Is there a gap in a qutrit chain with the moves 01 ↔ 10 and 02 ↔ 11?

Each site of an infinite chain has the states |0⟩, |1⟩, |2⟩, and H = Σhᵢ, where hᵢ acts on 2 consecutive sites as 2P₁ + P₂ + (1/2)P₃, with orthogonal projectors on
P₁: 2|01⟩ − |10⟩
P₂: 2|02⟩ − 3|11⟩
P₃: the span of |12⟩, |21⟩, |22⟩
Bound Δ, the infimum of the positive spectrum over all finite defects and domain walls between zero-energy states.

All bounds are rounded outwards (lower ones down, upper ones up). The percentage width comes from the printed bounds, as does the percentage after “at least”, which is rounded down.

The moves conserve the count N(1) + 2N(2). Up to period 3, the repeating pattern on which no term acts is 0.

Upper bounds. H maps a finite defect in such patterns only to other shapes and positions of it, and any positive level among these is at least Δ (z is the Bloch phase per step, tried at ±1). A search of hundreds of defects for low levels gave these examples:
- …000 1 000… only hops, in steps of 1. On it 5H = 10 − 4z − 4z⁻¹. At z = 1 this is 2/5.
- …000 2 000… reaches more than 1000 shapes. Keeping 3, 10, 40, 200, 1000 of them, always adding the narrowest neighbour (widths up to 3, 10, 40, 200, 1000), and minimizing ⟨H²⟩/⟨H⟩, which ignores zero modes, gives Δ ≤ 0.222, 0.179, 0.179, 0.179, 0.179, the last at z = 1.

On 3 sites, h₁+h₂ splits the strings on which it acts into connected classes:
001 010 100: [[8,−4,0], [−4,10,−4], [0,−4,2]]/5, eigenvalues 0, 6/5, 14/5
002 011 020 101 110: [[20,−30,0,0,0], [−30,149,0,−52,0], [0,0,20,0,−30], [0,−52,0,130,−52], [0,0,−30,−52,71]]/65, characteristic polynomial x(4225x⁴ − 25350x³ + 46371x² − 27742x + 3792), eigenvalues 0, 0.192, 0.796, 1.87, 3.15
012 021 102 111: [[273,0,−104,0], [0,105,0,−60], [−104,0,92,−60], [0,−60,−60,180]]/130, characteristic polynomial 3380x⁴ − 16900x³ + 26005x² − 12768x + 1368, eigenvalues 0.147, 0.645, 1.70, 2.50
022 112: [[21,−12], [−12,31]]/26, eigenvalues 1/2, 3/2
120 (and 1 more with this spectrum): 1/2
121 (and 4 more with this spectrum): 1
201 210: [[16,−8], [−8,9]]/10, characteristic polynomial 10x² − 25x + 8, eigenvalues (25 − √305)/20, (25 + √305)/20
202 211: [[8,−12], [−12,31]]/26, characteristic polynomial 26x² − 39x + 4, eigenvalues (39 − √1105)/52, (39 + √1105)/52

Lower bounds. Let εₘ be the least nonzero level of m consecutive terms with open ends. Terms more than 1 apart commute, so their products are ≥ 0, and ‖h‖ ≤ 2. Squaring the block and adding its translates, as Knabe did, then gives Δ ≥ (mεₘ − 2)/(m − 1), which no length below makes positive. More flexibly, a semidefinite program makes Σᵢⱼhᵢhⱼ/(m − |i − j|) − γΣhᵢ/m + Y⊗1 − 1⊗Y ≥ 0 on the block, where Y acts on the excited states of m − 1 terms, within each class of strings that they connect. Over all translates Y cancels and only distant products are missing, so H² ≥ γH and Δ ≥ γ.
m | largest matrix | εₘ ≥ | in the class of | unknowns in Y | γ | seconds
2 | 5 | 0.1107 | 202 | 5 | fails (≈ −0.91) | 0.02
3 | 12 | 0.1167 | 2002 | 39 | 0.0521 | 0.1
4 | 30 | 0.1184 | 20002 | 243 | 0.144 | 0.3
5 | 76 | 0.1187 | 200002 | 1538 | 0.167 | 2
6 | 196 | 0.1188 | 2000002 | – | not run | 0.2

What mattered at m = 5. Each version of that inequality is limited by a worst block state (uncertified), whose products at distance 0, 1, … add up to about the best γ, in units of its energy. With Y = 0 it has 16, 32, 28, 17, 7% of its energy on successive terms, whereas Y forces equal shares.
version | % of its energy in the leading parts of h | products by distance | γ
Y = 0 | P₁: 57, P₂: 43 | 1.571, −1.729, ≈0, ≈0, ≈0 | none
no products beyond distance 1 | P₁: 52, P₂: 48 | 1.516, −1.669 | none
full | P₂: 51, P₁: 49 | 1.492, −1.335, 0.009, 0.001, 0.001 | 0.167

So 0.167 ≤ Δ ≤ 0.179, a width of 6.7% of the upper bound. The level ε₆ ≤ 0.1189, with 65, 31, 4, <1, <1, ≈0% of its energy on successive terms, lies at least 28% below Δ: the ends put it inside the bulk gap.